Magnetization steps of spins 1/2 on a polyhedron of 14 triangles and 6 quadrilaterals

All 15 sites have spin s = 1/2. H = Σ J Sᵢ·Sⱼ over 33 bonds:
J = 1 on the path 1–2–…–15, 1–7, 1–8, 1–10, 2–4, 2–6, 3–5, 3–6, 4–10, 4–11, 5–12, 6–13, 7–9, 7–13, 8–10, 9–14, 11–14, 11–15, 12–15, 13–15
Bound the lowest energy E(S) of each total spin. With M the total Sᶻ, which M are provably the ground state's in H − hM?

Bounds on E(S) are rounded outwards (lower ones down, upper ones up), and the largest ε is rounded up. Gaps, steps and percentages come from the printed numbers.

The polarized state has E(15/2) = 33×0.25 = 8.25. A magnon Σ uᵢS⁻ᵢ lowers this by ε if εuᵢ = Σⱼ J sⱼ(uᵢ − uⱼ). Here Σⱼ J sⱼ is 2 on {1,2,3,5,8,9,12,14,15} and 2.5 on {4,6,7,10,11,13}, which leads to ε(ε − 3/2)(ε − 5/2)³(ε − 3)²(ε⁴ − 9ε³ + (111/4)ε² − (269/8)ε + 51/4)² = 0. The largest ε is the top root of ε⁴ − 9ε³ + (111/4)ε² − (269/8)ε + 51/4, just under 3.7439 (2-fold). Magnons are bosons whose hard cores and SᶻSᶻ repulsion (J > 0) only raise the energy, so E(15/2 − k) ≥ 8.25 − 3.7439k, and ε is the saturation field.

For S = 5/2, split H − 2M into solvable pieces and their symmetry images, whose minima add up to a lower bound. S(A) sums the spins on the sites A, and a ⊗ b → c gives the sizes of two spins and of their sum. M′ is a piece's own M:
  0.25 S(1,7,8)² − 0.5M′ is least at spin 1/2: 0.25×0.75 − 0.5×(1/2) = −0.0625 [12 images]
  0.25 S(4,10,11)² is least at spin 1/2: 0.25×0.75 = 0.1875; likewise S(6,7,13)²
  0.5 S(1,4)·S(2,10) − 0.5M′ is least at 1 ⊗ 1 → 0: 0.5×(−2) − 0.5×0 = −1 [6 images]
Bonds in several pieces get their full J: 2×0.5 = 1 on 1–2, 1–7, 1–8, 3–4, 4–10 (and bonds equivalent by symmetry). The pieces' fields total 4×0.5 = 2 on every site. Subtract the squares' s(s+1) terms, 7.875. The sum is −12×0.0625 + 2×0.1875 − 6×1 − 7.875 = −14.25, so at M = S, E(S) ≥ −14.25 + 2S.

A moment bound minimizes ⟨H⟩ requiring only ⟨O†O⟩ ≥ 0 for spin polynomials O of a given degree, and that S² acts as S(S+1) in the moments used. From degree 2 it also uses two facts about a sector's lowest state: ⟨[H, Sᵢ·Sⱼ×Sₖ]⟩ = 0, and ⟨[O, [H, O]]⟩ ≥ 0 for O = Σ c Sᵢ·Sⱼ. At S = 5/2 the sizes are 16 (<0.1 s) and 430 (0.6 s) moments. Certified bounds on E(S), with the pieces retuned for each S:
S | multiplets | magnons ≥ | pieces ≥ | degree 1 ≥ | degree 2 ≥ | trial ≤
13/2 | 14 | 4.506 | 4.416 | −4.105 | 4.437 | 4.507
11/2 | 90 | 0.762 | 0.583 | −7.004 | 0.869 | 1.138
9/2 | 350 | −2.982 | −3.250 | −9.375 | −2.131 | −1.838
7/2 | 910 | −6.726 | −6.250 | −11.224 | −4.496 | −4.024
5/2 | 1638 | −10.470 | −9.250 | −12.552 | −6.288 | −5.880
3/2 | 2002 | −14.214 | −9.750 | −13.398 | −7.494 | −7.192
1/2 | 1430 | −17.958 | −9.750 | −13.898 | −8.023 | −7.511

Relative to the spectrum's width, about 8.25 + 7.511 = 15.761, the worst gaps to the trial energies are 66% for magnons (at S = 1/2), 21% for pieces (at S = 5/2), 55% for degree 1 (at S = 13/2) and 3.2% for degree 2 (at S = 1/2).

M = S is lowest wherever its trial energy − hS is below the lower bound − hS′ of every other spin S′. That proves these steps below saturation:
  M = 1/2 between h = 0 and −7.494 + 7.511 = 0.017
  M = 3/2 between h = −7.192 + 8.023 = 0.831 and −6.288 + 7.192 = 0.904
  M = 9/2 between h = −1.838 + 4.496 = 2.658 and 0.869 + 1.838 = 2.707
  M = 11/2 between h = 1.138 + 2.131 = 3.269 and 4.506 − 1.138 = 3.368
  M = 13/2 between h = 4.507 − 0.869 = 3.638 and 8.25 − 4.507 = 3.743
The widest of these, at 13/15 of the full M, spans 2.8% of the saturation field. The table leaves M = 5/2 and 7/2 undecided.